Raising a lower bound a few operators at a time: 8 electrons in 6 orbitals of hydrazoic acid with its N2–N1–H angle at 95°

Hydrazoic acid (HN₃, SMILES N=[N+]=[N-], with its heavy atoms numbered from the left), with its N2–N1–H angle set to 95°. Bond lengths in Å: N1–N2 1.19; N1–H 1.00. We keep 8 electrons in 6 delocalized RHF/6-31G orbitals, named by their main parts, and freeze the other 14. Filled in the mean field: 1 = σ(N1–N2) + σ(N1–H), 2 = σ(N1–N2) − σ(N1–H) − sp(N1), 3 = σ(N1–H) − sp(N1), 4 = π(N1–N2). Empty: 5 = σ*(N1–H), 6 = σ*(N1–N2).

Let a_p and b_p remove an up and a down electron from orbital p, and E_pq = a_p†a_q + b_p†b_q. Then H = Σ h_pq E_pq + ½ Σ (pq|rs) (E_pq E_rs − δ_qr E_ps) is defined by these rounded integrals, with h_pq = h_qp and (pq|rs) = (qp|rs) = (rs|pq). Any others are set to zero. That can drop small repulsion integrals. With that and the rounding, this H is only a model of the active space. Energies are in millihartree.
h11 = −5348, h22 = −4473, h33 = −4170, h44 = −4109, h55 = −3362, h66 = −3845, h12 = −59, h13 = 1, h15 = −292, h16 = −452, h23 = −51, h25 = 556, h26 = −67, h35 = −263, h36 = −15, h56 = 58
(11|11) = 774, (11|22) = 577, (11|33) = 530, (11|44) = 575, (11|55) = 509, (11|66) = 751, (22|22) = 650, (22|33) = 522, (22|44) = 510, (22|55) = 604, (22|66) = 583, (33|33) = 638, (33|44) = 514, (33|55) = 491, (33|66) = 566, (44|44) = 548, (44|55) = 461, (44|66) = 585, (55|55) = 653, (55|66) = 508, (66|66) = 790
(12|12) = 111, (13|13) = 59, (14|14) = 81, (15|15) = 38, (16|16) = 140, (23|23) = 48, (24|24) = 34, (25|25) = 123, (26|26) = 75, (34|34) = 38, (35|35) = 61, (36|36) = 41, (45|45) = 17, (46|46) = 32, (56|56) = 25
(11|12) = 89, (11|13) = 34, (11|15) = 57, (11|16) = 42, (11|25) = −73, (11|26) = −56, (11|35) = 57, (11|36) = −29, (22|12) = −58, (22|13) = 21, (22|15) = 46, (22|16) = 47, (22|23) = −8, (22|25) = −66, (22|26) = 28, (22|35) = −14, (22|36) = 28, (33|12) = −15, (33|13) = −59, (33|15) = 22, (33|16) = 82, (33|23) = 40, (33|25) = −89, (33|26) = 52, (33|35) = 63, (33|36) = 11, (33|56) = −30, (44|12) = 9, (44|13) = −16, (44|15) = 47, (44|16) = 65, (44|23) = 20, (44|25) = −89, (44|35) = 42, (55|12) = −87, (55|13) = 29, (55|15) = 24, (55|16) = 80, (55|23) = −42, (55|26) = 36, (55|35) = −36, (55|36) = 24, (55|56) = 10, (66|12) = 84, (66|13) = 9, (66|15) = 60, (66|16) = 50, (66|23) = 18, (66|25) = −104, (66|26) = −32, (66|35) = 68, (66|36) = −21, (66|56) = −9
(12|15) = −10, (12|16) = −49, (12|23) = 12, (12|26) = −51, (12|35) = 34, (12|36) = −42, (12|56) = −10, (13|15) = 15, (13|16) = −22, (13|23) = −25, (13|25) = 29, (13|26) = −36, (13|35) = −28, (13|56) = 25, (14|24) = −16, (14|34) = −25, (14|45) = 18, (14|46) = 23, (15|16) = 19, (15|23) = 11, (15|25) = −47, (15|35) = 13, (15|36) = 18, (15|56) = 11, (16|23) = −14, (16|25) = −37, (16|26) = 59, (16|35) = 27, (16|36) = 15, (16|56) = 10, (23|25) = −40, (23|26) = 17, (23|35) = 13, (23|36) = 14, (23|56) = −16, (24|34) = 15, (24|45) = −17, (24|46) = −9, (25|26) = −26, (25|35) = −52, (25|36) = −16, (25|56) = 17, (26|36) = 24, (26|56) = −19, (34|46) = −11, (35|36) = −15, (36|56) = 8

E₀ is the lowest energy of this finite-basis H for N↑ = 4 up and N↓ = 4 down electrons. Write u_p = a_p†a_p and d_p = b_p†b_p for the occupations. ⟨H⟩ is linear in the moments, the expectation values of normal-ordered products, which make up the reduced density matrices (RDMs). As H is real, we can take the state to be real, so that a product and its adjoint have the same moment. We also average every state over exchanging up and down, so that ⟨d1⟩ = ⟨u1⟩ and so on. Minimizing ⟨H⟩ over all values of the moments that meet a chosen set of necessary conditions is a semidefinite program, and gives a lower bound (the variational 2-RDM method, or bootstrap).

The N-representability conditions that we impose are:
- Sum rules: ⟨(N↑ − 4)X⟩ = ⟨(N↓ − 4)X⟩ = 0, where X is 1, a_p†a_q or b_p†b_q.
- Box bounds: a product of occupations has a moment between 0 and 1, and any other moment is within ±0.5.
- ⟨A†A⟩ ≥ 0 for each single operator A that is a product of one or two creators or annihilators.
- The square O†O has ⟨O†O⟩ ≥ 0 for every real combination O of the operators in a chosen basis, so that their moment matrix ⟨A†B⟩ is positive semidefinite. It has a block for each way of changing N↑ and N↓, up to exchanging them: a†a (with b†b and 1), a†b, aa, ba, a†a†, a†b†, a and a†. Complete blocks give the P (pair), Q (hole pair) and G (particle–hole) conditions.

This H is small enough to diagonalize, so we do that first. To make a trial state, we take the main kets of the exact lowest state, and optimize and round their amplitudes. This trial state, which we don't normalize, gives an upper bound. In its kets, pq creates the singlet pair a_p†b_q† + a_q†b_p†, and pp creates a_p†b_p†.
ψ = 500|11 22 33 44⟩ − 33|11 33 44 55⟩ − 20|11 22 44 55⟩ − 19|22 33 44 66⟩ − 17|11 23 44 55⟩ − 15|11 33 44 66⟩ + 11|12 33 44 66⟩ − 10|11 22 44 66⟩ − 10|12 33 44 55⟩ − 8|11 22 33 66⟩ + 6|11 23 44 66⟩ + 6|11 33 44 56⟩ − 5|11 22 36 44⟩ + 5|11 22 44 56⟩ + 5|16 25 33 44⟩ − 5|22 33 44 55⟩ − 4|11 22 33 55⟩ + 4|13 22 44 55⟩ + 4|13 22 44 56⟩ + 3|11 25 36 44⟩ + 3|13 22 44 66⟩ − 3|22 33 44 56⟩ + 2|33 44 55 66⟩
Its energy is U ≈ −21453.009, and its correlation energy, counted from its first ket, is 33. The orbitals hold 1.99, 1.98, 1.99, 2.00, 0.02 and 0.01 electrons, each rounded separately. By the gap we mean U minus the lower bound, and by a gain or loss a rise or fall of the lower bound. We also solve with complete blocks beforehand, and use that bound and E₀ to judge our progress and decide when to stop.

We start from the 157 operators that come nearest to annihilating ψ, and add 6 by a quick search that, after each solve, takes the candidate with the highest estimated gain per operator. That gives this basis:
Block a†a: all but the constant, u1, u2, u3, u4, a5†a4, a6†a1, a6†a2, a6†a3, a6†a4, d1, d2, d3, d4, b5†b1, b5†b2, b5†b3, b5†b4, b6†b1, b6†b2, b6†b3 and b6†b4
Block a†b: all but a5†b1, a5†b2, a5†b3, a5†b4, a6†b1, a6†b2, a6†b3 and a6†b4
Block aa: all but a2a1, a3a1, a4a1, a3a2, a4a2 and a4a3
Block ba: all but b1a1, b2a1, b3a1, b4a1, b1a2, b2a2, b3a2, b4a2, b1a3, b2a3, b3a3, b4a3, b1a4, b2a4, b3a4 and b4a4
Block a†a†: all but a5†a6†
Block a†b†: all but a6†b5†
Block a: a5, a6
Block a†: all but a5† and a6†
The bound is then −21469.44.

At each step we look for single operators or small groups that would rule out the current minimizer, and shortlist them, mainly by cheap estimates that use ψ. We try each candidate by solving again, and keep the one that raises the bound most per operator. Those that we show or work through are picked afterwards: the winner, and a sample that favours large gains and violations. Choices are made before rounding, and ties or very near ties are broken arbitrarily. Gains, losses and computed bounds follow from the rounded gaps, so a very small gain or loss shows as zero. Moments, matrix entries, weights and other diagnostics are each rounded from unrounded values, so they can disagree in the last digits, or show as zero when small. Numbers are computed in floating point unless they are called proved. Proved bounds are rounded outwards, and the windows between them come from the printed numbers, as do percentages. By the minimizer we mean the optimal moments, taken near their analytic centre if they aren't unique.

The dual solution is a certificate: it writes ⟨H⟩ as the bound plus nonnegative terms, such as weighted squares. A term's slack is its value in ψ, so the slacks add up to the gap and show where the bound, or ψ, falls short. In a tight certificate, an operator's square can therefore have a large weight only if the operator nearly annihilates ψ. A certificate's split into squares isn't unique, so squares that we quote in different places can come from different splits. If a square averages to −v at the minimizer, forcing it up to zero should raise the bound by about kv²/2, where k is its stiffness. A new operator often gains more than that, since it allows other squares too. One extra solve gives the stiffness of every square: 1/k = gᵀ(∇²Φ)⁻¹g, where g is the gradient of that average with respect to the independent moments, and Φ = −μ Σ log det is the interior-point solver's barrier, summed over the blocks and scalar inequalities, at the central path's point with μ = gap/200.

Step 1. The gap is 16.43. We try 31 candidates, and show 9.
Slack in each block or other part of the certificate, leaving out any that rounds to zero: a†a 7.3, a†b 2.0, ba 0.2, a†a† 0.4, a†b† 6.5.
Terms with most slack, taking at most one from each block: the square of b2†b5 − 0.94 a1†a6 − 0.78 b1†b6 − 0.6 a2†a6 + … with weight 317 has 5.4; the square of a1†b1† + 0.96 a2†b2† + 0.72 a2†b1† + 0.56 a3†b3† + … with weight 493 has 3.1; the square of a5†b6 + 0.56 a1†b1 + 0.29 a1†b3 − 0.28 a2†b2 + … with weight 218 has 1.1.
The off-diagonal moments that lower the minimizer's energy most, relative to ψ, are ⟨a1†b1†b6a6⟩ = −0.065 (−0.038 in ψ; coefficient 280 in ⟨H⟩, counting every term with this moment), ⟨a1†a2†a6a5⟩ = −0.045 (−0.010 in ψ; coefficient 148 in ⟨H⟩), ⟨a3†a5⟩ = 0.0033 (−0.0001 in ψ; coefficient −1052 in ⟨H⟩) and ⟨a2†b2†b6a6⟩ = −0.051 (−0.030 in ψ; coefficient 150 in ⟨H⟩).
add | lowest eigenvector of the enlarged matrix | eigenvalue −v | eigenvector's square in ψ | k | kv²/2 | gain
a6†a1 | 0.6 b1†b6 − 0.5 b2†b5 + 0.4 b3†b5 + 0.09 a6†a1 + … | −0.0067 | 0.0055 | 98000 | 2.2 | 3.61
a6†a1, b5†b2, b6†b2 | 0.5 b1†b6 − 0.4 a2†a5 + 0.4 a2†a6 + 0.3 b1†b5 + … | −0.014 | 0.0082 | 47000 | 4.6 | 8.06
b5†b2, b6†b1 | 0.5 a1†a6 − 0.5 b2†b5 + 0.4 a2†a6 + 0.3 b1†b6 + … | −0.010 | 0.0077 | 68000 | 3.4 | 4.45
b6†b1 | 0.7 b2†b5 − 0.6 a1†a6 − 0.2 a2†a6 − 0.09 b6†b1 + … | −0.0061 | 0.0056 | 99000 | 1.8 | 2.71
a5†b3 | 0.4 a3†b6 + 0.4 a5†b6 − 0.4 a1†b6 + 0.04 a5†b3 + … | −0.00072 | 0.0019 | 74000 | 0.02 | 0.06
a6†b1 | 0.7 a1†b6 − 0.3 a5†b5 + 0.3 a3†b5 − 0.07 a6†b1 + … | −0.00082 | 0.0026 | 56000 | 0.02 | 0.05
b1a1 | 0.6 b6a6 + 0.4 b6a5 + 0.4 b5a6 + 0.06 b1a1 + … | −0.0011 | 0.0028 | 35000 | 0.02 | 0.05
b2a2 | 0.6 b5a5 + 0.5 b6a6 − 0.4 b6a5 + 0.1 b2a2 + … | −0.0034 | 0.0040 | 19000 | 0.11 | 0.24
a6†b5† | 0.5 a2†b2† − 0.4 a1†b3† − 0.4 a3†b1† − 0.08 a6†b5† + … | −0.0053 | 0.0058 | 160000 | 2.2 | 1.81
We keep a6†a1, which moves an electron from σ(N1–N2) + σ(N1–H) to σ*(N1–N2). To see why b1†b6 and a6†a1 go together, note that b1†b6|22 33 44 66⟩ = a6†a1|11 22 33 44⟩. These kets have amplitudes −19 and 500 in ψ, so they cancel in b1†b6 + 0.038 a6†a1. Its square averages to 0.00082 in ψ, against 0.0022 for b1†b6 alone.

Step 2. The gap is 12.82. We try 30 candidates, and show 11.
The minimizer has ⟨a1†a2†a6a5⟩ = −0.05 (−0.01 in ψ; coefficient 148 in ⟨H⟩) and ⟨a2†b2†b6a6⟩ = −0.052 (−0.030 in ψ; coefficient 150 in ⟨H⟩). For A = a2†a6, B = a5†a1, C = b6†b2 and D = b5†b2,
⟨A†A⟩ = ⟨u6⟩ − ⟨u2u6⟩ = 0.0047
⟨A†B⟩ = ⟨a1†a2†a6a5⟩ = −0.045, ⟨B†B⟩ = ⟨u1⟩ − ⟨u1u5⟩ = 0.98
⟨A†C⟩ = ⟨a2†b2†b6a6⟩ = −0.052, ⟨B†C⟩ = ⟨a1†b6†b2a5⟩ = 0.00, ⟨C†C⟩ = ⟨u2⟩ − ⟨u2u6⟩ = 0.99
⟨A†D⟩ = ⟨a2†b2†b6a5⟩ = 0.037, ⟨B†D⟩ = ⟨a1†b5†b2a5⟩ = 0.00, ⟨C†D⟩ = −⟨u2a5†a6⟩ = 0.00, ⟨D†D⟩ = ⟨u2⟩ − ⟨u2u5⟩ = 0.99
So O = A + 0.05B + 0.05C − 0.04D has ⟨O†O⟩ = −0.0015, against 0.0034 in ψ.
Adding b5†b2 and b6†b2 would give the enlarged matrix the lowest eigenvalue −0.0089, whose eigenvector's square has stiffness 84000, which suggests a gain of 3.3. They gain 4.45, and separately they gain 2.32 and 3.09.
Other candidates:
add | eigenvector | −v | in ψ | k | kv²/2 | gain
a6†a2, b6†b1 | 0.7 b2†b5 − 0.4 a1†a6 − 0.4 b2†b6 − 0.3 a1†a5 + … | −0.0076 | 0.0048 | 110000 | 3.2 | 5.47
b5†b2 | 0.6 b1†b6 − 0.5 a2†a5 + 0.4 a2†a6 − 0.09 b5†b2 + … | −0.0049 | 0.0051 | 160000 | 1.9 | 2.32
b5†b2, b6†b1, b6†b2 | 0.5 a2†a6 − 0.4 a2†a5 + 0.3 b1†b5 + 0.3 a1†a6 + … | −0.011 | 0.0057 | 83000 | 5.0 | 6.10
b5†b3 | 0.6 a2†a6 − 0.4 b2†b6 − 0.4 a1†a6 − 0.05 b5†b3 + … | −0.0014 | 0.0035 | 220000 | 0.22 | 0.48
b6†b1 | 0.7 b2†b5 − 0.6 a1†a6 − 0.3 a2†a6 − 0.08 b6†b1 + … | −0.0050 | 0.0035 | 160000 | 2.0 | 2.74
b6†b2 | 0.6 b1†b5 + 0.6 a2†a6 + 0.3 b3†b5 + 0.08 b6†b2 + … | −0.0054 | 0.0049 | 120000 | 1.7 | 3.09
a5†b2 | 0.6 a2†b6 + 0.4 a3†b5 − 0.4 a2†b5 + 0.07 a5†b2 + … | −0.0017 | 0.0022 | 49000 | 0.07 | 0.15
a5†b3 | 0.7 a5†b6 − 0.4 a3†b5 − 0.4 a1†b6 + 0.04 a5†b3 + … | −0.00044 | 0.0028 | 150000 | 0.01 | 0.05
a6†b1 | 0.5 a1†b6 − 0.4 a3†b2 + 0.4 a2†b6 − 0.05 a6†b1 + … | −0.00056 | 0.0013 | 76000 | 0.01 | 0.06
a6†b5† | 0.6 a2†b2† − 0.4 a1†b3† − 0.4 a3†b1† − 0.06 a6†b5† + … | −0.0033 | 0.0029 | 290000 | 1.6 | 1.21
We keep b6†b2.

Step 3. The gap is 9.73. We try 30 candidates.
Slack by part: a†a 4.9, a†b 1.5, a†a† 0.5, a†b† 2.8.
Off the diagonal, the energy is lowered most by ⟨a3†a5⟩ = 0.007 (0.000 in ψ; coefficient −1052 in ⟨H⟩), ⟨a1†b1†b6a6⟩ = −0.053 (−0.038 in ψ; coefficient 280 in ⟨H⟩), ⟨a2†b2†b6a5⟩ = 0.041 (0.012 in ψ; coefficient −104 in ⟨H⟩) and ⟨a1†a6⟩ = 0.0013 (0.0001 in ψ; coefficient −1808 in ⟨H⟩).
As a check, we then solve for each operator not yet in block a†a, with these gains: the constant → 0.03; u1 → 0.03; u2 → 0.04; u3 → 0.03; u4 → 0.03; a5†a4 → 0.00; a6†a2 → 1.47; a6†a3 → 1.31; a6†a4 → 0.02; d1 → 0.03; d2 → 0.03; d3 → 0.03; d4 → 0.03; b5†b1 → 0.17; b5†b2 → 1.36; b5†b3 → 0.32; b5†b4 → 0.00; b6†b1 → 1.63; b6†b3 → 0.24; b6†b4 → 0.02.
And for each not yet in block a†b: a5†b1 → 0.03; a5†b2 → 0.18; a5†b3 → 0.03; a5†b4 → 0.01; a6†b1 → 0.03; a6†b2 → 0.03; a6†b3 → 0.09; a6†b4 → 0.00.
And for each not yet in block ba: b1a1 → 0.00; b2a1 → 0.00; b3a1 → 0.00; b4a1 → 0.00; b1a2 → 0.00; b2a2 → 0.26; b3a2 → 0.00; b4a2 → 0.00; b1a3 → 0.00; b2a3 → 0.00; b3a3 → 0.00; b4a3 → 0.00; b1a4 → 0.00; b2a4 → 0.00; b3a4 → 0.00; b4a4 → 0.00.
And for each not yet in block a†a†: a5†a6† → 0.09.
The best of these is also the best of our candidates. We keep b6†b1, which moves an electron from σ(N1–N2) + σ(N1–H) to σ*(N1–N2). Note that a1†a6|22 33 44 66⟩ = b6†b1|11 22 33 44⟩. These kets have amplitudes −19 and 500 in ψ, so they cancel in a1†a6 + 0.038 b6†b1. Its square averages to 0.00082 in ψ, against 0.0022 for a1†a6 alone.

Step 4. The gap is 8.10. We try 29 candidates, and show 10.
Terms with most slack: the square of b2†b5 − 0.88 b1†b6 − 0.75 b1†b5 − 0.68 b3†b5 + … with weight 401 has 2.0; the square of a2†b2† + 0.83 a3†b3† − 0.65 a1†b3† + 0.61 a2†b3† + … with weight 474 has 1.6; the square of a5†b6 + 0.43 a1†b3 + 0.39 a1†b2 − 0.37 a2†b2 + … with weight 184 has 0.9.
(a) The minimizer has ⟨a2†b2†b6a5⟩ = 0.043 (0.012 in ψ; coefficient −104 in ⟨H⟩). For A = b2†b6, B = b2†b5, C = a5†a2 and D = a6†a2,
⟨A†A⟩ = ⟨u6⟩ − ⟨u2u6⟩ = 0.0039
⟨A†B⟩ = ⟨a5†a6⟩ − ⟨u2a5†a6⟩ = −0.00294, ⟨B†B⟩ = ⟨u5⟩ − ⟨u2u5⟩ = 0.0078
⟨A†C⟩ = ⟨a2†b2†b6a5⟩ = 0.0426, ⟨B†C⟩ = ⟨a2†b2†b5a5⟩ = −0.0674, ⟨C†C⟩ = ⟨u2⟩ − ⟨u2u5⟩ = 0.99
⟨A†D⟩ = ⟨a2†b2†b6a6⟩ = −0.0430, ⟨B†D⟩ = ⟨a2†b2†b6a5⟩ = 0.043, ⟨C†D⟩ = −⟨u2a5†a6⟩ = −0.001, ⟨D†D⟩ = ⟨u2⟩ − ⟨u2u6⟩ = 0.99
So O = A − 0.7B − 0.1C + 0.07D has ⟨O†O⟩ = −0.0016, against 0.0048 in ψ.
Adding a6†a2 would give eigenvalue −0.0032 and stiffness 230000, so we expect 1.2. It gains 1.51.
(b) The minimizer has ⟨u4u6⟩ = 0.0065 (0.0048 in ψ). For A = a4†a6 and B = b6†b4,
⟨A†A⟩ = ⟨u6⟩ − ⟨u4u6⟩ = 0.00036
⟨A†B⟩ = ⟨a4†b4†b6a6⟩ = −0.0219, ⟨B†B⟩ = ⟨u4⟩ − ⟨u4u6⟩ = 0.99
So O = A + 0.02B has ⟨O†O⟩ = −0.00012, against 0.000020 in ψ.
Adding b6†b4 would give eigenvalue −0.00017 and stiffness 190000, so we expect less than 0.01. It gains 0.01.
(c) The minimizer has ⟨u4u6⟩ = 0.0065 (0.0048 in ψ). For A = b4†b6 and B = a6†a4,
⟨A†A⟩ = ⟨u6⟩ − ⟨u4u6⟩ = 0.00036
⟨A†B⟩ = ⟨a4†b4†b6a6⟩ = −0.0219, ⟨B†B⟩ = ⟨u4⟩ − ⟨u4u6⟩ = 0.99
So O = A + 0.02B has ⟨O†O⟩ = −0.00012, against 0.000020 in ψ.
Adding a6†a4 would give eigenvalue −0.00017 and stiffness 190000, so we expect less than 0.01. It gains 0.01.
Gains from other candidates: a6†a3 → 1.16; d4 → 0.02; b5†b2 → 1.38; a5†b2 → 0.13; a5†b2 and a6†b2 → 0.67; b1a1, b2a2 and b3a3 → 1.18; a6†b5† → 1.16.
We keep a6†a2.

Step 5. The gap is 6.59. We try 30 candidates, and show 7.
Slack by part: a†a 2.8, a†b 1.4, a†a† 0.4, a†b† 2.0.
(a) The minimizer has ⟨a1†b3†b6a5⟩ = −0.024 (−0.008 in ψ; coefficient 72 in ⟨H⟩) and ⟨a3†b3†b6a6⟩ = −0.034 (−0.020 in ψ; coefficient 82 in ⟨H⟩). For A = b3†b6, B = b1†b5, C = a6†a3 and D = a5†a1,
⟨A†A⟩ = ⟨u6⟩ − ⟨u3u6⟩ = 0.00172
⟨A†B⟩ = −⟨a1†a6†a5a3⟩ = 0.00039, ⟨B†B⟩ = ⟨u5⟩ − ⟨u1u5⟩ = 0.0020
⟨A†C⟩ = ⟨a3†b3†b6a6⟩ = −0.0336, ⟨B†C⟩ = ⟨a1†b3†b6a5⟩ = −0.0238, ⟨C†C⟩ = ⟨u3⟩ − ⟨u3u6⟩ = 0.99
⟨A†D⟩ = ⟨a1†b3†b6a5⟩ = −0.0238, ⟨B†D⟩ = ⟨a1†b1†b5a5⟩ = −0.015, ⟨C†D⟩ = −⟨a1†a6†a5a3⟩ = 0.00, ⟨D†D⟩ = ⟨u1⟩ − ⟨u1u5⟩ = 0.99
So O = A + 0.5B + 0.05C + 0.03D has ⟨O†O⟩ = −0.00045, against 0.0016 in ψ.
Adding a6†a3 would give eigenvalue −0.0024 and stiffness 250000, so we expect 0.72. It gains 1.43.
(b) The minimizer has ⟨u4u6⟩ = 0.0060 (0.0048 in ψ). For A = a4†a6 and B = b6†b4,
⟨A†A⟩ = ⟨u6⟩ − ⟨u4u6⟩ = 0.00042
⟨A†B⟩ = ⟨a4†b4†b6a6⟩ = −0.0226, ⟨B†B⟩ = ⟨u4⟩ − ⟨u4u6⟩ = 0.99
So O = A + 0.02B has ⟨O†O⟩ = −0.000088, against 0.000020 in ψ.
Adding b6†b4 would give eigenvalue −0.00014 and stiffness 220000, so we expect less than 0.01. It gains 0.01.
Gains from other candidates: a5†b2 → 0.02; b1a1, b2a2 and b3a3 → 0.82; b2a2 and b3a3 → 0.53; a5†a6† → 0.09; a6†b5† → 0.95.
We keep a6†a3, which moves an electron from σ(N1–H) − sp(N1) to σ*(N1–N2).

Step 6. The gap is 5.16. We try 29 candidates, and show 8.
Terms with most slack: the square of b1†b6 − 0.61 b2†b5 + 0.55 b1†b5 + 0.54 b3†b5 + … with weight 552 has 1.0; the square of a5†b6 − 0.61 a2†b2 + 0.52 a5†b5 − 0.45 a1†b3 + … with weight 120 has 0.6; the square of a3†b3† + 0.68 a2†b2† − 0.59 a1†b3† + 0.57 a4†b4† + … with weight 277 has 0.5.
The minimizer has ⟨a1†b3†b6a5⟩ = −0.021 (−0.008 in ψ; coefficient 72 in ⟨H⟩) and ⟨a1†b3†b5a6⟩ = −0.015 (−0.008 in ψ; coefficient 108 in ⟨H⟩). For A = a1†b3†, B = a3†b1†, C = a5†b6† and D = a6†b5†,
⟨A†A⟩ = 1 − ⟨u1⟩ − ⟨u3⟩ + ⟨u1d3⟩ = 0.00064
⟨A†B⟩ = ⟨a1†b3†b1a3⟩ = 0.00030, ⟨B†B⟩ = 1 − ⟨u1⟩ − ⟨u3⟩ + ⟨u1d3⟩ = 0.00064
⟨A†C⟩ = ⟨a1†b3†b6a5⟩ = −0.0209, ⟨B†C⟩ = ⟨a1†b3†b5a6⟩ = −0.0149, ⟨C†C⟩ = 1 − ⟨u5⟩ − ⟨u6⟩ + ⟨u5d6⟩ = 0.99
⟨A†D⟩ = ⟨a1†b3†b5a6⟩ = −0.0149, ⟨B†D⟩ = ⟨a1†b3†b6a5⟩ = −0.0209, ⟨C†D⟩ = ⟨a5†b6†b5a6⟩ = 0.00, ⟨D†D⟩ = 1 − ⟨u5⟩ − ⟨u6⟩ + ⟨u5d6⟩ = 0.99
So O = A + B + 0.04C + 0.04D has ⟨O†O⟩ = −0.00068, against 0.0015 in ψ.
Adding a6†b5† would give eigenvalue −0.0016 and stiffness 550000, so we expect 0.70. It gains 0.55.
Gains from other candidates: u3 → 0.12; d4 → 0.12; b5†b2 → 0.49; a5†b2, a5†b3 and a6†b1 → 0.54; a5†b3 → 0.02; b1a1, b2a2 and b3a3 → 0.57; b2a2 and b3a3 → 0.34.
We keep a6†b5†, which puts a pair into σ*(N1–H) and σ*(N1–N2).

Step 7. The gap is 4.61. We try 30 candidates, and show 8.
Off the diagonal, the energy is lowered most by ⟨a1†b1†b6a6⟩ = −0.048 (−0.038 in ψ; coefficient 280 in ⟨H⟩), ⟨a3†a5⟩ = 0.0020 (−0.0001 in ψ; coefficient −1052 in ⟨H⟩) and ⟨u2a1†a6⟩ = −0.004 (0.000 in ψ; coefficient 392 in ⟨H⟩).
add | eigenvector | −v | in ψ | k | kv²/2 | gain
u2 | 0.8 b3†b6 + 0.4 b1†b5 + 0.2 a3†a6 + 0.019 u2 + … | −0.00027 | 0.00082 | 450000 | 0.02 | 0.05
b5†b2 | 0.5 a2†a5 − 0.4 b1†b5 − 0.4 b3†b6 + 0.05 b5†b2 + … | −0.00095 | 0.0012 | 490000 | 0.22 | 0.40
a5†b2, a5†b3, a6†b1 | 0.6 a1†b6 + 0.5 a3†b5 − 0.4 a2†b5 + 0.2 a2†b6 + … | −0.0032 | 0.0013 | 37000 | 0.19 | 0.30
a5†b3 | 0.6 a5†b6 − 0.6 a3†b5 + 0.3 a1†b5 + 0.03 a5†b3 + … | −0.00017 | 0.0021 | 280000 | <0.01 | 0.02
a6†b1 | 0.5 a1†b6 + 0.5 a5†b6 − 0.4 a3†b2 − 0.03 a6†b1 + … | −0.00023 | 0.0014 | 400000 | 0.01 | 0.03
b1a1, b2a2, b3a3 | 0.8 b6a6 + 0.6 b5a5 − 0.1 b5a2 − 0.1 b2a5 + … | −0.0050 | 0.0011 | 42000 | 0.53 | 0.61
b2a2, b3a3 | 0.7 b6a6 + 0.6 b5a5 − 0.2 b6a5 − 0.2 b5a6 + … | −0.0033 | 0.0019 | 44000 | 0.24 | 0.31
a5†a6† | 0.6 a3†a5† − 0.5 a2†a3† − 0.4 a2†a5† + 0.02 a5†a6† + … | −0.00029 | 0.00023 | 780000 | 0.03 | 0.08
We keep b5†b2. Note that a2†a5|11 33 44 55⟩ = b5†b2|11 22 33 44⟩. These kets have amplitudes −33 and 500 in ψ, so they cancel in a2†a5 + 0.066 b5†b2. Its square averages to 0.0020 in ψ, against 0.0062 for a2†a5 alone.

Step 8. The gap is 4.21. We try 30 candidates, and show 7.
add | eigenvector | −v | in ψ | k | kv²/2 | gain
u1, u2 | 0.3 u1 − 0.3 u2 + 0.3 u6 − 0.3 d5 + … | −0.0012 | 0.0017 | 300000 | 0.22 | 0.44
u2, d1 | 0.3 d1 − 0.3 u2 + 0.3 d6 + 0.3 b3†b6 + … | −0.0012 | 0.0016 | 290000 | 0.21 | 0.47
d2 | 0.7 b3†b6 + 0.4 b1†b5 + 0.3 a3†a6 + 0.022 d2 + … | −0.00042 | 0.0014 | 310000 | 0.03 | 0.07
b5†b3 | 0.4 a3†a5 − 0.4 a2†a5 − 0.4 b2†b5 + 0.04 b5†b3 + … | −0.00044 | 0.00060 | 1400000 | 0.14 | 0.20
a5†b2, a5†b3, a6†b1 | 0.6 a1†b6 + 0.5 a3†b5 − 0.5 a2†b5 + 0.2 a2†b6 + … | −0.0035 | 0.0013 | 35000 | 0.21 | 0.34
b1a1, b2a2, b3a3 | 0.8 b6a6 + 0.6 b5a5 − 0.1 b5a2 − 0.1 b2a5 + … | −0.0049 | 0.0010 | 39000 | 0.47 | 0.54
b2a2, b3a3 | 0.7 b6a6 + 0.7 b5a5 − 0.2 b6a5 − 0.2 b5a6 + … | −0.0033 | 0.0019 | 40000 | 0.22 | 0.28
We keep u2 and d1. Note that u2|11 22 33 44⟩ = d1|11 22 33 44⟩. So this ket of ψ is annihilated by u2 − d1. Its square averages to 0.009 in ψ, against 1.0 for u2 alone. The new certificate has d1 in the square of d6 + 0.9 b1†b6 + 0.89 b1†b2 − 0.75 a2†a6 + 0.74 d1 − 0.74 u2 + …, with weight 128, and its cross terms with d1 supply −139 of the coefficient −224 of ⟨d1a2†a6⟩ in ⟨H⟩.

Step 9. The gap is 3.74. We try 29 candidates, and show 8.
Slack by part: a†a 2.27, a†b 0.54, a†a† 0.33, a†b† 0.60.
add | eigenvector | −v | in ψ | k | kv²/2 | gain
u1 | 0.4 u1 − 0.4 b2†b6 + 0.3 b3†b5 + 0.3 a2†a6 + … | −0.00019 | 0.00082 | 710000 | 0.01 | 0.03
b5†b3 | 0.4 a3†a5 − 0.4 a2†a5 − 0.4 b2†b5 + 0.03 b5†b3 + … | −0.00029 | 0.00052 | 1500000 | 0.06 | 0.11
b6†b3 | 0.5 b2†b5 − 0.5 a2†a6 − 0.3 a3†a6 − 0.025 b6†b3 + … | −0.00028 | 0.00036 | 1900000 | 0.07 | 0.12
a5†b2, a5†b3, a6†b1 | 0.6 a1†b6 − 0.5 a2†b5 + 0.4 a3†b5 + 0.2 a2†b6 + … | −0.0043 | 0.0017 | 32000 | 0.30 | 0.39
a5†b2, a6†b1, a6†b2 | 0.6 a1†b6 − 0.5 a2†b5 + 0.5 a2†b6 + 0.2 a1†b5 + … | −0.0035 | 0.0018 | 36000 | 0.22 | 0.42
b1a1, b2a2, b3a3 | 0.8 b6a6 + 0.6 b5a5 − 0.1 b6a5 − 0.1 b5a6 + … | −0.0033 | 0.00093 | 34000 | 0.19 | 0.29
b2a2, b3a3 | 0.7 b5a5 + 0.6 b6a6 − 0.2 b6a5 − 0.2 b5a6 + … | −0.0020 | 0.0017 | 36000 | 0.07 | 0.11
a5†a6† | 0.6 a2†a5† − 0.6 a3†a5† − 0.3 a1†a5† − 0.017 a5†a6† + … | −0.00022 | 0.00022 | 2200000 | 0.05 | 0.10
We keep a5†b2, a6†b1 and a6†b2. Note that a1†b6|22 33 44 66⟩ = −a6†b1|11 22 33 44⟩. These kets have amplitudes −19 and 500 in ψ, so they cancel in a1†b6 − 0.038 a6†b1. Its square averages to 0.00062 in ψ, against 0.0020 for a1†b6 alone.

Step 10. The gap is 3.32. We try 24 candidates, and show 10.
Terms with most slack: the square of b1†b6 − 0.68 b2†b5 + 0.51 b1†b5 + 0.38 b3†b5 + … with weight 709 has 0.6; the square of a4†b4† + 0.81 a2†b2† + 0.64 a1†b1† + 0.58 a3†b3† + … with weight 369 has 0.30; the square of a2†b2 + 0.65 a1†b1 − 0.37 a2†b3 + 0.37 a3†b3 + … with weight 258 has 0.29.
Off the diagonal, the energy is lowered most by ⟨a1†b1†b6a6⟩ = −0.046 (−0.038 in ψ; coefficient 280 in ⟨H⟩), ⟨a2†a6⟩ = 0.007 (0.000 in ψ; coefficient −268 in ⟨H⟩), ⟨d1a2†a6⟩ = 0.007 (0.000 in ψ; coefficient −224 in ⟨H⟩) and ⟨a2†b2†b6a6⟩ = −0.039 (−0.030 in ψ; coefficient 150 in ⟨H⟩).
add | eigenvector | −v | in ψ | k | kv²/2 | gain
u3 | 0.5 d1 + 0.4 d6 − 0.3 u3 − 0.3 u5 + … | −0.00021 | 0.00090 | 810000 | 0.02 | 0.05
a6†a4 | 0.9 b4†b6 + 0.2 b4†b1 − 0.1 b4†b2 + 0.022 a6†a4 + … | −0.00030 | 0.000079 | 410000 | 0.02 | 0.04
d4 | 0.5 b2†b5 + 0.4 d1 + 0.3 b1†b3 − 0.2 d4 + … | −0.000061 | 0.00089 | 1600000 | <0.01 | 0.02
b5†b1, b5†b3 | 0.5 a2†a5 − 0.4 a3†a5 + 0.3 b2†b5 − 0.3 b2†b6 + … | −0.00051 | 0.00026 | 1800000 | 0.23 | 0.30
b5†b3 | 0.4 b2†b5 + 0.4 a2†a5 − 0.4 a3†a5 − 0.04 b5†b3 + … | −0.00032 | 0.00045 | 1500000 | 0.08 | 0.13
b6†b3 | 0.6 b2†b5 − 0.5 a2†a6 − 0.3 a3†a6 − 0.03 b6†b3 + … | −0.00039 | 0.00034 | 1900000 | 0.14 | 0.19
a5†b3 | 0.7 a1†b6 + 0.5 a3†b5 − 0.4 a2†b5 − 0.05 a5†b3 + … | −0.0012 | 0.00048 | 150000 | 0.11 | 0.13
b1a1, b2a2, b3a3 | 0.8 b6a6 + 0.6 b5a5 + 0.07 b2a2 − 0.06 b6a5 + … | −0.0045 | 0.0010 | 33000 | 0.33 | 0.40
b2a2, b3a3 | 0.7 b6a6 + 0.7 b5a5 − 0.1 b6a5 − 0.1 b5a6 + … | −0.0028 | 0.0019 | 37000 | 0.15 | 0.18
a5†a6† | 0.6 a3†a5† − 0.6 a2†a5† + 0.3 a1†a5† + 0.016 a5†a6† + … | −0.00018 | 0.00020 | 2500000 | 0.04 | 0.08
We keep b6†b3, which moves an electron from σ(N1–H) − sp(N1) to σ*(N1–N2).

Step 11. The gap is 3.13. We try 25 candidates, and show 9.
(a) The minimizer has ⟨a1†b3†b6a5⟩ = −0.017 (−0.008 in ψ; coefficient 72 in ⟨H⟩) and ⟨a1†b1†b6a6⟩ = −0.046 (−0.038 in ψ; coefficient 280 in ⟨H⟩). For A = a1†b6, B = a3†b5, C = a6†b1 and D = a5†b3,
⟨A†A⟩ = ⟨u6⟩ − ⟨u1d6⟩ = 0.00261
⟨A†B⟩ = −⟨a1†b5†b6a3⟩ = 0.00086, ⟨B†B⟩ = ⟨u5⟩ − ⟨u3d5⟩ = 0.00352
⟨A†C⟩ = −⟨a1†b1†b6a6⟩ = 0.0459, ⟨B†C⟩ = −⟨a1†b3†b6a5⟩ = 0.0172, ⟨C†C⟩ = ⟨u1⟩ − ⟨u1d6⟩ = 0.994
⟨A†D⟩ = −⟨a1†b3†b6a5⟩ = 0.0172, ⟨B†D⟩ = −⟨a3†b3†b5a5⟩ = 0.0435, ⟨C†D⟩ = −⟨a1†b5†b6a3⟩ = 0.001, ⟨D†D⟩ = ⟨u3⟩ − ⟨u3d5⟩ = 0.988
So O = A + 0.5B − 0.05C − 0.04D has ⟨O†O⟩ = −0.00015, against 0.0010 in ψ.
Adding a5†b3 would give eigenvalue −0.0012 and stiffness 150000, so we expect 0.11. It gains 0.14.
(b) The minimizer has ⟨a4†b4†b6a6⟩ = −0.023 (−0.016 in ψ; coefficient 64 in ⟨H⟩) and ⟨u4u6⟩ = 0.00507 (0.00479 in ψ). For A = a4†a6 and B = b6†b4,
⟨A†A⟩ = ⟨u6⟩ − ⟨u4u6⟩ = 0.00034
⟨A†B⟩ = ⟨a4†b4†b6a6⟩ = −0.0233, ⟨B†B⟩ = ⟨u4⟩ − ⟨u4u6⟩ = 0.99
So O = A + 0.02B has ⟨O†O⟩ = −0.00020, against 0.000020 in ψ.
Adding b6†b4 would give eigenvalue −0.00027 and stiffness 460000, so we expect 0.02. It gains 0.04.
Gains from other candidates: b5†b3 → 0.07; a6†b3 → 0.07; a6†b4 → 0.00; b1a1, b2a2 and b3a3 → 0.43; b2a2 → 0.02; b2a2 and b3a3 → 0.21; a5†a6† → 0.08.
We keep a5†b3, which moves an electron from σ(N1–H) − sp(N1) to σ*(N1–H) and flips its spin.

Step 12. The gap is 2.985. We try 23 candidates, and show 8.
add | eigenvector | −v | in ψ | k | kv²/2 | gain
a6†a4 | 0.9 b4†b6 + 0.3 b4†b1 − 0.2 b4†b2 + 0.022 a6†a4 + … | −0.00026 | 0.000087 | 480000 | 0.016 | 0.039
d3 | 0.5 d1 + 0.4 b1†b3 + 0.3 d6 − 0.3 d3 + … | −0.00023 | 0.0010 | 790000 | 0.021 | 0.063
b5†b3 | 0.5 b2†b5 − 0.5 a3†a5 − 0.4 b3†b5 − 0.03 b5†b3 + … | −0.00027 | 0.00033 | 1300000 | 0.047 | 0.093
a5†b1 | 0.5 a1†b6 − 0.5 a2†b5 + 0.4 a2†b6 − 0.017 a5†b1 + … | −0.00014 | 0.00016 | 1100000 | 0.011 | 0.023
a6†b3 | 0.5 a3†b6 − 0.4 a3†b5 + 0.3 a1†b6 − 0.03 a6†b3 + … | −0.00054 | 0.00019 | 260000 | 0.038 | 0.062
b1a1, b2a2, b3a3 | 0.8 b6a6 + 0.6 b5a5 + 0.07 b2a2 − 0.07 b6a5 + … | −0.0051 | 0.0010 | 33000 | 0.43 | 0.467
b2a2, b3a3 | 0.7 b6a6 + 0.7 b5a5 − 0.2 b6a5 − 0.2 b5a6 + … | −0.0034 | 0.0019 | 37000 | 0.21 | 0.231
a5†a6† | 0.7 a3†a5† − 0.6 a2†a5† + 0.3 a1†a5† + 0.015 a5†a6† + … | −0.00017 | 0.00019 | 3100000 | 0.045 | 0.089
We keep b1a1, b2a2 and b3a3.

Step 13. The gap is 2.518. We try 26 candidates, and show 9.
add | eigenvector | −v | in ψ | k | kv²/2 | gain
b5†b3 | 0.5 b2†b5 − 0.4 a3†a5 + 0.3 a2†a5 − 0.04 b5†b3 + … | −0.00021 | 0.00025 | 1300000 | 0.029 | 0.056
a5†b4 | 0.9 a4†b5 + 0.5 a4†b2 + 0.1 a2†b4 − 0.01 a5†b4 + … | −0.000078 | 0.000068 | 420000 | 0.001 | 0.002
a6†b3 | 0.5 a3†b6 + 0.4 a2†b6 − 0.4 a3†b5 − 0.03 a6†b3 + … | −0.00065 | 0.00015 | 300000 | 0.063 | 0.106
a6†b4 | 0.7 a4†b5 + 0.5 a4†b2 + 0.5 a4†b6 − 0.013 a6†b4 + … | −0.000024 | 0.00011 | 350000 | <0.001 | 0.000
b2a1 | 0.9 b6a6 + 0.4 b5a5 − 0.09 b5a6 + 0.009 b2a1 + … | −0.000054 | 0.00078 | 2200000 | 0.003 | 0.009
b1a2 | 0.9 b6a6 + 0.4 b5a5 − 0.09 b6a5 + 0.009 b1a2 + … | −0.000054 | 0.00078 | 2200000 | 0.003 | 0.009
b1a3 | 0.9 b6a6 + 0.4 b5a5 + 0.1 b1a6 + 0.01 b1a3 + … | −0.000090 | 0.00083 | 2000000 | 0.008 | 0.016
b4a4 | 0.9 b6a6 + 0.4 b5a5 + 0.06 b2a2 + 0.03 b4a4 + … | −0.00071 | 0.00068 | 720000 | 0.18 | 0.131
a5†a6† | 0.6 a2†a5† − 0.6 a3†a5† − 0.3 a1†a5† − 0.015 a5†a6† + … | −0.00018 | 0.00019 | 3200000 | 0.052 | 0.095
We keep b4a4, which takes a pair from π(N1–N2).

With 18 operators added, the bound is −21455.396 and the gap is 2.387. We stop here to keep the program small.

To judge what completing one block would gain, we can add up kv²/2 over the negative eigenvectors that it would have at the last minimizer:
block | lowest eigenvalue | Σ kv²/2 | gain
a†a | −0.00037 | 0.10 | 0.287
a†b | −0.00068 | 0.13 | 0.166
aa | 0.0007 | 0 | 0.000
ba | −0.0013 | 0.094 | 0.206
a†a† | −0.00018 | 0.051 | 0.098
Completing every block, which gives all of P, Q and G, would leave a gap of 1.600. Adding the T1 and T2 conditions as well, ⟨O†O + OO†⟩ ≥ 0 for every cubic O, would leave 0.367.

To see which of the first 12 choices still matter, we take each out of the final basis in turn:
operators | gain when added | loss if removed now
a6†a1 | 3.61 | 2.14
b6†b2 | 3.09 | 0.453
b6†b1 | 1.63 | 1.01
a6†a2 | 1.51 | 0.61
a6†a3 | 1.43 | 0.348
a6†b5† | 0.55 | 0.181
b5†b2 | 0.40 | 0.221
u2, d1 | 0.47 | 0.292
a5†b2, a6†b1, a6†b2 | 0.42 | 0.80
b6†b3 | 0.19 | 0.244
a5†b3 | 0.14 | 0.198
b1a1, b2a2, b3a3 | 0.467 | 0.598

A cheaper search takes the candidate with the highest score per operator at each step, without trying the others. Let −v be the lowest eigenvalue that the candidate's block would have at the minimizer, and s the average in ψ of that eigenvector's square. From the same start, each score picks up to 13 operators, and stops sooner if it finds no candidate that fits. These are its picks, and the gap after each:
By the violation v: a6†a1 → 12.82; b6†b2 → 9.73; a6†a2 → 8.26; b6†b1 → 6.59; a6†a3 → 5.16; b2a2 and b3a3 → 4.82; a5†b2, a5†b3 and a6†b1 → 4.19; b1a1 → 3.84; a6†b5† → 3.59; a6†b2 → 3.42.
By the relative violation v/(v + s): a5†b4 → 16.43; a6†a4 → 16.42; a6†a1 → 12.79; b6†b1 → 10.06; b6†b2 → 8.08; a6†a2 → 6.57; a6†a3 → 5.11; a6†b5† → 4.58; a5†a6† → 4.49; b6†b3 → 4.17; b5†b2 → 3.93; a6†b4 → 3.92; b5†b3 → 3.79.
By their product v²/(v + s): a6†a1 → 12.82; b6†b1 → 10.08; a6†a2 → 7.35; b1a1, b2a2 and b3a3 → 6.67; b6†b2 → 5.77; a6†b5† → 4.83; a6†a3 → 4.00; a5†b2, a5†b3, a6†b1 and a6†b2 → 3.42.
By the estimate kv²/2, capped at gap × v/(v + s): a6†b5† → 14.62; a6†a1 → 11.61; b6†b1 → 8.79; a6†a2 → 6.52; b6†b2 → 5.64; a6†a3 → 4.61; b5†b2 → 4.21; b1a1, b2a2 and b3a3 → 3.67; b4a4 → 3.53; b6†b3 → 3.39; a5†a6† → 3.27.
The search above left 3.13 after 13 operators.

The sum-of-squares certificate for the conditions that we chose, rounded to rational numbers and verified in exact arithmetic, proves E₀ ≥ −21455.396. These are some of its main squares:
weight | operator | slack
1042 | b1†b6 + 0.39 b2†b6 + 0.37 a1†a6 + 0.29 a2†a6 + … | 0.20
755 | b2†b5 − 0.51 b1†b5 − 0.43 b3†b5 + 0.16 a2†a5 + … | 0.23
452 | a3†b3† − 0.37 a1†b3† − 0.37 a3†b1† + 0.35 a2†b2† + … | 0.06
383 | a1†b6 + 0.42 a2†b6 + 0.23 a6†b6 − 0.22 a2†b5 + … | 0.09
290 | a1†a6 − 0.49 b1†b2 − 0.42 d6 + 0.34 b1†b5 + … | 0.14
246 | b3†b6 − 0.73 b3†b5 + 0.71 b2†b6 − 0.37 d6 + … | 0.14
Since b1†b6 puts an electron into the nearly full σ(N1–N2) + σ(N1–H), it nearly annihilates ψ, and its square averages to only 0.0022 there.

With the trial state, we have proved −21455.396 ≤ E₀ ≤ −21453.009, a window of 2.387, or 7.2% of ψ's correlation energy. Our earlier diagonalization gave E₀ ≈ −21453.373, so the lower bound is off by 2.023 and the upper by 0.364.